Weighted Anderson clusters for a spin-(½, 1, ½) Heisenberg strip with three sites, one triangle and two squares per cell

Each cell n ∈ ℤ has spins aₙ, bₙ and cₙ of lengths ½, 1 and ½ (ħ = 1), and

H = Σₙ [aₙ·bₙ + 0.5 (aₙ·cₙ + bₙ·aₙ₊₁) + aₙ·bₙ₊₁ + bₙ·cₙ + cₙ·aₙ₊₂].

Bound the ground-state energy per cell, e, by sharing each coupling among its copies in a finite cluster, equally and then optimally.

Gaps come from the printed, rounded bounds.

If the translates of K add up to H, then e is at least K's lowest level. All bounds are verified and rounded outwards. On the consecutive sites c₁, a₂, b₂, c₂, a₃, b₃ (written c₁…b₃), equal shares give

K = (1/2) (a₂·b₂ + a₃·b₃ + a₂·c₂ + b₂·a₃) + a₂·b₃ + b₂·c₂ + c₁·a₃.

The sectors of K begin at −2.669 for total spin 0 (6 multiplets), −3.1124 for 1 (13), −1.936 for 2 (11), −0.180 for 3 (5) and 2.125 for 4 (1). So e ≥ −3.113.

On b₁…b₃, equal shares give

K = (1/2) (a₂·b₂ + a₃·b₃ + a₂·c₂ + b₁·c₁ + b₂·c₂) + a₂·b₃ + (1/4) (b₁·a₂ + b₂·a₃) + c₁·a₃.

The lowest sectors of K begin at −2.784 for total spin 0 (13 multiplets), −2.788 for 1 (30), −2.522 for 2 (29) and −1.973 for 3 (17). So e ≥ −2.788.

The lowest multiplet has ⟨a₂·b₂⟩ = −0.38 and ⟨a₃·b₃⟩ = −0.73; ⟨b₁·c₁⟩ = −0.83 and ⟨b₂·c₂⟩ = −0.99; ⟨b₁·a₂⟩ = −0.02 and ⟨b₂·a₃⟩ = −0.44. To first order, moving part of a positive coupling to a copy with a higher mean raises the level. Optimizing and rounding gives

K = 0.75 a₂·b₂ + 0.25 a₃·b₃ + 0.5 a₂·c₂ + a₂·b₃ + 0.75 b₁·c₁ + 0.25 b₂·c₂ + 0.5 b₁·a₂ + c₁·a₃.

The lowest sectors of K begin at −2.468 for total spin 0, −2.6095 for 1, −2.597 for 2 and −2.472 for 3. So e ≥ −2.610. This cluster's −2.596 in the table below uses the shares before rounding.

Matrix-product states of bond dimension χ give e ≤ −1.970 (χ = 2), −2.204 (χ = 4), −2.281 (χ = 8), −2.315 (χ = 16), −2.326 (χ = 32) and −2.327 (χ = 48). For 9 of the 15 clusters tried, picked by their results, the table has the lower bound with equal shares, that level's total spin, and the bound with optimized shares. A gap is the distance to −2.327 as a fraction of |e| ≈ 2.327.

cluster | spins | states | equal shares | total spin | gap | optimized | gap | time
c₁…b₃ | 6 | 144 | −3.113 | 1 | 34% | −3.103 | 33% | 0.02 s
b₁…b₃ | 7 | 432 | −2.788 | 1 | 20% | −2.596 | 12% | 0.05 s
a₁…b₃ | 8 | 864 | −2.664 | ½ | 14% | −2.545 | 9.4% | 0.08 s
c₁…b₄ | 9 | 1728 | −2.672 | 1 | 15% | −2.508 | 7.8% | 0.2 s
a₁…a₄ | 10 | 3456 | −2.609 | ½ | 12% | −2.497 | 7.3% | 0.2 s
c₁…c₄ | 10 | 3456 | −2.608 | ½ | 12% | −2.488 | 6.9% | 0.2 s
b₁…b₄ | 10 | 5184 | −2.580 | 1 | 11% | −2.446 | 5.1% | 0.3 s
a₁…b₄ | 11 | 10368 | −2.551 | ½ | 9.6% | −2.426 | 4.3% | 0.8 s
b₁…c₄ | 11 | 10368 | −2.492 | ½ | 7.1% | −2.434 | 4.6% | 0.8 s

So −2.426 ≤ e ≤ −2.327. The lower bound comes from the row a₁…b₄, by a separate certificate that is not printed. On c₁…b₄ optimizing gains 0.164. With the rest kept equal, reweighting aₙ·bₙ, aₙ·bₙ₊₁, bₙ·cₙ and cₙ·aₙ₊₂ alone recovers 75% of the unrounded gain; aₙ·cₙ and bₙ·aₙ₊₁ alone, 2% (separate gains need not add up).

On a₁…b₄, the rounded shares below, listed from left to right, prove e ≥ −2.428. This cluster's −2.426 in the table above uses the shares before rounding. At the optimum, some state of the lowest level gives all copies of a term one mean. The means are uncertified.

term | copies' means at equal shares | new shares | common mean at the optimum | trial state
aₙ·bₙ | −0.59, −0.46, −0.34, −0.84 | 0.02, 0.29, 0.66, 0.03 | −0.616 | −0.716
aₙ·cₙ | 0.13, 0.10, 0.12 | −0.3, 0.21, 0.59 | 0.153 | 0.189
aₙ·bₙ₊₁ | −0.79, −0.70, −0.84 | 0.18, 0.39, 0.43 | −0.654 | −0.546
bₙ·cₙ | −0.88, −0.84, −0.96 | 0.19, 0.47, 0.34 | −0.871 | −0.908
bₙ·aₙ₊₁ | −0.39, −0.03, −0.29 | 0.13, 0.28, 0.09 | −0.223 | −0.321
cₙ·aₙ₊₂ | −0.25, −0.27 | 0.64, 0.36 | −0.249 | −0.091

Periodic rings have the uncertified energies per cell −2.2308 for 3 cells (above [−2.426, −2.327]) and −2.2887 for 4 (above).

With coupling J on aₙ·bₙ, aₙ·bₙ₊₁, bₙ·cₙ and cₙ·aₙ₊₂, the cluster b₁…b₃ has these rounded best shares. The upper bounds use χ ≤ 16.

J | equal-share bound | shares of aₙ·bₙ | bₙ·cₙ | bₙ·aₙ₊₁ | e ≥ | e ≤
0.25 | −0.965 | 0.2, 0.05 | 0.1, 0.15 | 0.35, 0.15 | −0.917 | −0.836
0.5 | −1.472 | 0.35, 0.15 | 0.3, 0.2 | 0.4, 0.1 | −1.389 | −1.214
1.5 | −4.195 | 1.25, 0.25 | 1.25, 0.25 | 0.5, 0 | −3.913 | −3.444
2 | −5.611 | 1.5, 0.5 | 1.75, 0.25 | 0.75, −0.25 | −5.202 | −4.580